Anticommuting sets for the XY model in a field on a square

Each site has a spin ½ with Pauli matrices X, Y, Z, and a string is a product of these. Enclose the lowest eigenvalue E₀ of
  (a) H = −X₁X₂ − X₁X₄ + X₂X₃ − 2X₃X₄ − 3Y₁Y₂ − 2Y₁Y₄ − 2Y₂Y₃ − 2Y₃Y₄ − 2Z₁ − 2Z₂ − 2Z₃ − 2Z₄
  (b) H = −X₁X₂ − X₁X₄ − X₂X₃ − X₃X₄ − 2Y₁Y₂ − 2Y₁Y₄ − 2Y₂Y₃ − 2Y₃Y₄ − Z₁ − Z₂ − Z₃ − Z₄
  (c) H = −X₁X₂ − X₁X₄ − 3X₂X₃ − X₃X₄ + Y₁Y₂ − 3Y₁Y₄ + Y₂Y₃ + Y₃Y₄ − 4X₁ − X₂ − 5X₃ − 5X₄

Bounds are rounded outwards (lower ones down, upper ones up). Percentages come from the rounded numbers as printed.

(a) Giving each term its own lowest eigenvalue, E₀ ≥ −22. These terms anticommute:
  X₁X₂ with Y₁Y₄, Y₂Y₃, Z₁, Z₂
  X₁X₄ with Y₁Y₂, Y₃Y₄, Z₁, Z₄
  X₂X₃ with Y₁Y₂, Y₃Y₄, Z₂, Z₃
  X₃X₄ with Y₁Y₄, Y₂Y₃, Z₃, Z₄
  Y₁Y₂ with Z₁, Z₂
  Y₁Y₄ with Z₁, Z₄
  Y₂Y₃ with Z₂, Z₃
  Y₃Y₄ with Z₃, Z₄
A sum Σ aP of mutually anticommuting strings squares to Σ a², so it is at least −√(Σ a²). Splitting the terms into such groups,
  −2Z₁ − X₁X₂ − 2Y₁Y₄ ≥ −√(4 + 1 + 4) = −3
  −2Z₂ − 3Y₁Y₂ + X₂X₃ ≥ −√(4 + 9 + 1) = −√14
  −2Z₃ − 2Y₂Y₃ − 2X₃X₄ ≥ −√(4 + 4 + 4) = −2√3
  −X₁X₄ − 2Z₄ − 2Y₃Y₄ ≥ −√(1 + 4 + 4) = −3
and E₀ ≥ −6 − 2√3 − √14 ≥ −13.2058.

Putting a = ⟨P⟩ gives Σ⟨P⟩² ≤ 1 on any such set. These inequalities can be added with weights, even where the sets overlap. The weighted sets
  4 × {X₂X₃, Y₁Y₂, Z₂}
  1 × {X₁X₄, Y₁Y₂, Z₁}
  4 × {X₃X₄, Y₂Y₃, Z₃}
  3 × {X₁X₂, Y₁Y₄, Z₁}
  1 × {X₃X₄, Y₁Y₄, Z₄}
  3 × {X₁X₄, Y₃Y₄, Z₄}
add up to 3⟨X₁X₂⟩² + 4⟨X₁X₄⟩² + 4⟨X₂X₃⟩² + 5⟨X₃X₄⟩² + 5⟨Y₁Y₂⟩² + 4⟨Y₁Y₄⟩² + 4⟨Y₂Y₃⟩² + 3⟨Y₃Y₄⟩² + 4⟨Z₁⟩² + 4⟨Z₂⟩² + 4⟨Z₃⟩² + 4⟨Z₄⟩² ≤ 16. By Cauchy–Schwarz, with each squared coupling divided by its coefficient in that sum,
  ⟨H⟩² ≤ 16·(1/3 + 1/4 + 1/4 + 4/5 + 9/5 + 4/4 + 4/4 + 4/3 + 4/4 + 4/4 + 4/4 + 4/4) = 2584/15,
so E₀ ≥ −13.1251.

For an upper bound, take these blocks side by side (unnormalized, with Z = 1 on ↑):
  3|↑⟩ + 2i|↓⟩ on site 1, with ⟨X₁⟩ = 0, ⟨Y₁⟩ = 12/13, ⟨Z₁⟩ = 5/13
  7|↑↑↑⟩ + 5i|↑↑↓⟩ + 4i|↑↓↑⟩ − |↑↓↓⟩ + 3i|↓↑↑⟩ − 3|↓↑↓⟩ − 4|↓↓↑⟩ − 2i|↓↓↓⟩ on sites 2, 3 and 4, with ⟨X₂⟩ = ⟨X₄⟩ = 0, ⟨Y₂⟩ = 36/43, ⟨Z₂⟩ = 53/129, ⟨Z₃⟩ = 55/129, ⟨Y₄⟩ = 112/129, ⟨Z₄⟩ = 17/43, ⟨X₂X₃⟩ = −46/129, ⟨Y₂Y₃⟩ = 106/129, ⟨X₃X₄⟩ = 38/129, ⟨Y₃Y₄⟩ = 30/43
A term's mean is the product of its parts' means in the blocks. This gives ⟨H⟩ = −46/129 − 2·(38/129) − 3·(12/13)·(36/43) − 2·(12/13)·(112/129) − 2·(106/129) − 2·(30/43) − 2·(5/13) − 2·(53/129) − 2·(55/129) − 2·(17/43) ≤ −11.1401.

Hence −13.1251 ≤ E₀ ≤ −11.1401, a gap of 18% of the trial energy's depth below the spectrum's mean (at 0). Numerically (uncertified) E₀ ≈ −11.3710, so the lower bound has 88% of the slack. In the numerical ground state the sets have Σ⟨P⟩² ≈ 0.88, 0.91, 0.91, 0.79, 0.88, 0.86. Equality in the bound would need, among other things, ⟨Z₄⟩ ≈ 0.61, ⟨Z₁⟩ ≈ 0.61 and ⟨X₁X₂⟩ ≈ 0.41, where that state has 0.26, 0.30 and 0.02.

(b) Term by term, E₀ ≥ −16. Grouping the terms,
  −Z₁ − X₁X₂ − 2Y₁Y₄ ≥ −√(1 + 1 + 4) = −√6
  −Z₂ − 2Y₁Y₂ − X₂X₃ ≥ −√(1 + 4 + 1) = −√6
  −Z₃ − 2Y₂Y₃ − X₃X₄ ≥ −√(1 + 4 + 1) = −√6
  −X₁X₄ − Z₄ − 2Y₃Y₄ ≥ −√(1 + 1 + 4) = −√6
and E₀ ≥ −4√6 ≥ −9.7980.

For an upper bound, take these blocks side by side:
  5|↑↑⟩ + 5i|↑↓⟩ + 5i|↓↑⟩ − 3|↓↓⟩ on sites 1 and 2, with ⟨X₁⟩ = ⟨X₂⟩ = 0, ⟨Y₁⟩ = ⟨Y₂⟩ = ⟨Y₁Y₂⟩ = 20/21, ⟨Z₁⟩ = ⟨Z₂⟩ = 4/21, ⟨X₁X₂⟩ = 5/21
  5|↑↑⟩ + 5i|↑↓⟩ + 5i|↓↑⟩ − 3|↓↓⟩ on sites 3 and 4, with ⟨X₃⟩ = ⟨X₄⟩ = 0, ⟨Y₃⟩ = ⟨Y₄⟩ = ⟨Y₃Y₄⟩ = 20/21, ⟨Z₃⟩ = ⟨Z₄⟩ = 4/21, ⟨X₃X₄⟩ = 5/21
This gives ⟨H⟩ = −5/21 − 5/21 − 2·(20/21) − 2·(20/21)·(20/21) − 2·(20/21)·(20/21) − 2·(20/21) − 4/21 − 4/21 − 4/21 − 4/21 = −3826/441 ≤ −8.6757.

Hence −9.7980 ≤ E₀ ≤ −8.6757, a gap of 13% of the trial energy's depth below the spectrum's mean (at 0). Numerically E₀ ≈ −9.0521, so the lower bound has 66% of the slack.

(c) Term by term, E₀ ≥ −27. These terms anticommute:
  X₁X₂ with Y₁Y₄, Y₂Y₃
  X₁X₄ with Y₁Y₂, Y₃Y₄
  X₂X₃ with Y₁Y₂, Y₃Y₄
  X₃X₄ with Y₁Y₄, Y₂Y₃
  Y₁Y₂ with X₁, X₂
  Y₁Y₄ with X₁, X₄
  Y₂Y₃ with X₂, X₃
  Y₃Y₄ with X₃, X₄
Grouping the terms,
  −4X₁ + Y₁Y₂ ≥ −√(16 + 1) = −√17
  −5X₃ + Y₂Y₃ ≥ −√(25 + 1) = −√26
  −3X₂X₃ + Y₃Y₄ ≥ −√(9 + 1) = −√10
  −5X₄ − 3Y₁Y₄ ≥ −√(25 + 9) = −√34
  −X₂ − X₁X₂ − X₁X₄ − X₃X₄ ≥ −4 (term by term)
and E₀ ≥ −4 − √10 − √17 − √26 − √34 ≥ −22.2154.

The weighted sets
  1 × {Y₁Y₂, X₁}
  1 × {Y₁Y₂, X₂}
  2 × {X₂X₃, Y₁Y₂}
  4 × {Y₂Y₃, X₃}
  1 × {X₁X₂, Y₁Y₄}
  1 × {X₃X₄, Y₁Y₄}
  3 × {Y₁Y₄, X₁}
  5 × {Y₁Y₄, X₄}
  1 × {X₂X₃, Y₃Y₄}
  1 × {X₁X₄, Y₃Y₄}
  1 × {Y₃Y₄, X₃}
add up to ⟨X₁X₂⟩² + ⟨X₁X₄⟩² + 3⟨X₂X₃⟩² + ⟨X₃X₄⟩² + 4⟨Y₁Y₂⟩² + 10⟨Y₁Y₄⟩² + 4⟨Y₂Y₃⟩² + 3⟨Y₃Y₄⟩² + 4⟨X₁⟩² + ⟨X₂⟩² + 5⟨X₃⟩² + 5⟨X₄⟩² ≤ 21. By Cauchy–Schwarz,
  ⟨H⟩² ≤ 21·(1 + 1 + 9/3 + 1 + 1/4 + 9/10 + 1/4 + 1/3 + 16/4 + 1 + 25/5 + 25/5) = 2387/5,
so E₀ ≥ −21.8495.

For an upper bound, take these blocks side by side:
  3|↑↑⟩ + 4|↑↓⟩ + 4|↓↑⟩ + 3|↓↓⟩ on sites 1 and 4, with ⟨X₁⟩ = ⟨X₄⟩ = 24/25, ⟨Y₁⟩ = ⟨Y₄⟩ = 0, ⟨X₁X₄⟩ = 1, ⟨Y₁Y₄⟩ = 7/25
  |↑↑⟩ + |↑↓⟩ + |↓↑⟩ + |↓↓⟩ on sites 2 and 3, with ⟨X₂⟩ = ⟨X₃⟩ = ⟨X₂X₃⟩ = 1, ⟨Y₂⟩ = ⟨Y₃⟩ = ⟨Y₂Y₃⟩ = 0
This gives ⟨H⟩ = −24/25 − 1 − 3 − 24/25 − 3·(7/25) − 4·(24/25) − 1 − 5 − 5·(24/25) = −107/5 = −21.4.

Hence −21.8495 ≤ E₀ ≤ −21.4, a gap of 2.1% of the trial energy's depth below the spectrum's mean (at 0). Numerically E₀ ≈ −21.5522, so the lower bound has 66% of the slack. In the ground state the sets have Σ⟨P⟩² ≈ 0.93, 0.99, 0.99, 0.99, 0.99, 0.99, 0.99, 1.00, 0.99, 0.99, 0.99. Equality in the bound would need, among other things, ⟨Y₃Y₄⟩ ≈ −0.32, ⟨Y₁Y₂⟩ ≈ −0.24 and ⟨Y₂Y₃⟩ ≈ −0.24, where that state has −0.07, −0.11 and −0.12.